Critical couplings of the finite-range well 1/√r + 1, from Birman–Schwinger traces

In the continuum in three dimensions, H = −∇² − g v(r) (ħ = 1, mass ½), with v(r) = 1/√r + 1 for r < 1 and v = 0 beyond. Bound states with ℓ = 0 appear at couplings g₁ < g₂ < …. Bound the first two from the sums Tₙ = Σⱼ gⱼ⁻ⁿ, then repeat for ℓ = 1 and for ℓ = 2.

Bounds are rounded outwards (lower ones down, upper ones up). Percentages come from the printed numbers.

At zero energy the radial function is f, with f″ + 2f′/r = −g v f and f(0) = 1. It joins 1/r at r = 1 when the Jost function D(g) = f(1) + f′(1) vanishes. In f = Σ(−g)ⁿfₙ, with f₀ = 1, the step from v fₙ to fₙ₊₁ turns r^p into r^(p+2)/((p + 2)(p + 3)). With D = Σ(−g)ⁿdₙ, so that dₙ₊₁ = ∫₀¹ r v fₙ dr:

v f₀ = 1/√r + 1
f₁ = 4r^(3/2)/15 + r²/6
d₁ = 2/3 + 1/2 = 7/6 ≈ 1.166667
v f₁ = 4r/15 + 13r^(3/2)/30 + r²/6
f₂ = r³/45 + 26r^(7/2)/945 + r⁴/120
d₂ = 4/45 + 13/105 + 1/24 = 641/2520 ≈ 0.2543651
v f₂ = r^(5/2)/45 + 47r³/945 + 271r^(7/2)/7560 + r⁴/120
f₃ = 4r^(9/2)/4455 + 47r⁵/28350 + 271r^(11/2)/270270 + r⁶/5040
d₃ = 2/405 + 47/4725 + 271/41580 + 1/720 = 8123/356400 ≈ 0.02279181
d₄ ≈ 0.001107860, d₅ ≈ 0.00003375397

Decimals are shown rounded, and later steps use unrounded values. D is the determinant Π(1 − g/gⱼ) of a positive kernel, so T₁ = d₁, T₂ = d₁T₁ − 2d₂, and so on by Newton's identities:

T₂ = 49/36 − 641/1260 = 179/210 ≈ 0.8523810
T₃ = 179/180 − 641/2160 + 8123/118800 = 632/825 ≈ 0.7660606
T₄ = 2212/2475 − 114739/529200 + 56861/2138400 − 1207267/272432160 = 2834107/4054050 ≈ 0.6990804
T₅ ≈ 0.6390383

Positivity means Tₙ^(−1/n) < g₁ < Tₙ₋₁/Tₙ. By Bonferroni's inequalities, the first zero of D cut off at order n is a lower bound for odd n and an upper one for even n. A validated node count gives 1.09369839 < g₁ < 1.09369840, and brackets give each printed bound's relative error, from the middle of that interval.

n | Tₙ^(−1/n) | Tₙ₋₁/Tₙ | zero at order n
1 | 0.85 (22%) | none | 0.85 (22%)
2 | 1.083 (0.98%) | 1.37 (25%) | 1.141 (4.3%)
3 | 1.09289 (0.074%) | 1.113 (1.8%) | 1.0914 (0.21%)
4 | 1.093624 (0.0068%) | 1.0959 (0.20%) | 1.093774 (0.0069%)
5 | 1.0936909 (0.00069%) | 1.09396 (0.024%) | 1.0936966 (0.00016%)

Four traces also define a 2×2 Ritz problem, (T₁ − gT₂)(T₃ − gT₄) = (T₂ − gT₃)², or g² − 18.00073g + 18.50612 = 0. Its roots G₁ ≈ 1.09464265 and G₂ ≈ 16.906 give g₁ ≤ 1.09465, 2.3 times closer than T₃/T₄, and g₂ ≤ 16.91. Taking G₂⁻⁴ ≈ 0.0000122 out of T₄ raises that trace's bound from 1.093624 to g₁ ≥ 1.093629, which removes 6.7% of its error. Taking G₁⁻² ≈ 0.8345556 out of T₂ gives g₂ ≥ 7.48, which is 13% below the node count's g₂ ≈ 8.5722.

For ℓ = 1, the divisor is (p + 2)(p + 5) and D = f(1) + f′(1)/3:
v f₀ = 1/√r + 1
f₁ = 4r^(3/2)/27 + r²/10
d₁ = 2/9 + 1/6 = 7/18 ≈ 0.3888889
v f₁ = 4r/27 + 67r^(3/2)/270 + r²/10
f₂ = 2r³/243 + 134r^(7/2)/12285 + r⁴/280
d₂ = 4/243 + 67/2835 + 1/120 = 659/13608 ≈ 0.04842740
v f₂ = 2r^(5/2)/243 + 2116r³/110565 + 1423r^(7/2)/98280 + r⁴/280
f₃ = 8r^(9/2)/32805 + 529r⁵/1105650 + 1423r^(11/2)/4594590 + r⁶/15120
d₃ = 4/6561 + 2116/1658475 + 1423/1621620 + 1/5040 ≈ 0.002961464
d₄ ≈ 0.0001075817
T₂ = 49/324 − 659/6804 = 185/3402 ≈ 0.05437978
T₃ = 185/8748 − 659/34992 + 7779839/875674800 = 612929/54729675 ≈ 0.01119921
T₄ ≈ 0.004355247 − 0.002633471 + 0.001151681 − 0.0004303269 ≈ 0.002443130
Then g² − 45.87939g + 188.0510 = 0, so 4.4980 ≤ g₁ ≤ 4.551 and, from T₂, 12.8 ≤ g₂ ≤ 41.4.

For ℓ = 2, the divisor is (p + 2)(p + 7) and D = f(1) + f′(1)/5:
v f₀ = 1/√r + 1
f₁ = 4r^(3/2)/39 + r²/14
d₁ = 2/15 + 1/10 = 7/30 ≈ 0.2333333
v f₁ = 4r/39 + 95r^(3/2)/546 + r²/14
f₂ = r³/234 + 190r^(7/2)/32487 + r⁴/504
d₂ = 4/585 + 19/1911 + 1/280 = 359/17640 ≈ 0.02035147
v f₂ = r^(5/2)/234 + 1973r³/194922 + 6107r^(7/2)/779688 + r⁴/504
f₃ = 2r^(9/2)/20007 + 1973r⁵/9746100 + 6107r^(11/2)/45026982 + r⁶/33264
d₃ = 1/5265 + 1973/4873050 + 6107/21441420 + 1/15120 = 521453/551350800 ≈ 0.0009457735
d₄ ≈ 0.00002746610
T₂ = 49/900 − 359/8820 = 101/7350 ≈ 0.01374150
T₃ = 101/31500 − 359/75600 + 521453/183783600 = 49583/38288250 ≈ 0.001294993
T₄ ≈ 0.0003021649 − 0.0002796597 + 0.0002206805 − 0.0001098644 ≈ 0.0001333213
Then g² − 85.87544g + 731.0649 = 0, so 9.306 ≤ g₁ ≤ 9.59 and, from T₂, 18.7 ≤ g₂ ≤ 76.3.

In these two cases node counts give g₁ ≈ 4.5048 and 9.3520, and g₂ ≈ 16.292 and 25.460, so g₂/g₁ goes from 7.84 to 3.62 and 2.72. Bargmann's 1/T₁ now falls short of g₁ by 43% and 54%, and T₂^(−1/2) by 4.8% and 8.8%. These intervals don't order the second ℓ = 0 level and the first ℓ = 2 level, which the node count puts at g ≈ 8.5722 and 9.3520.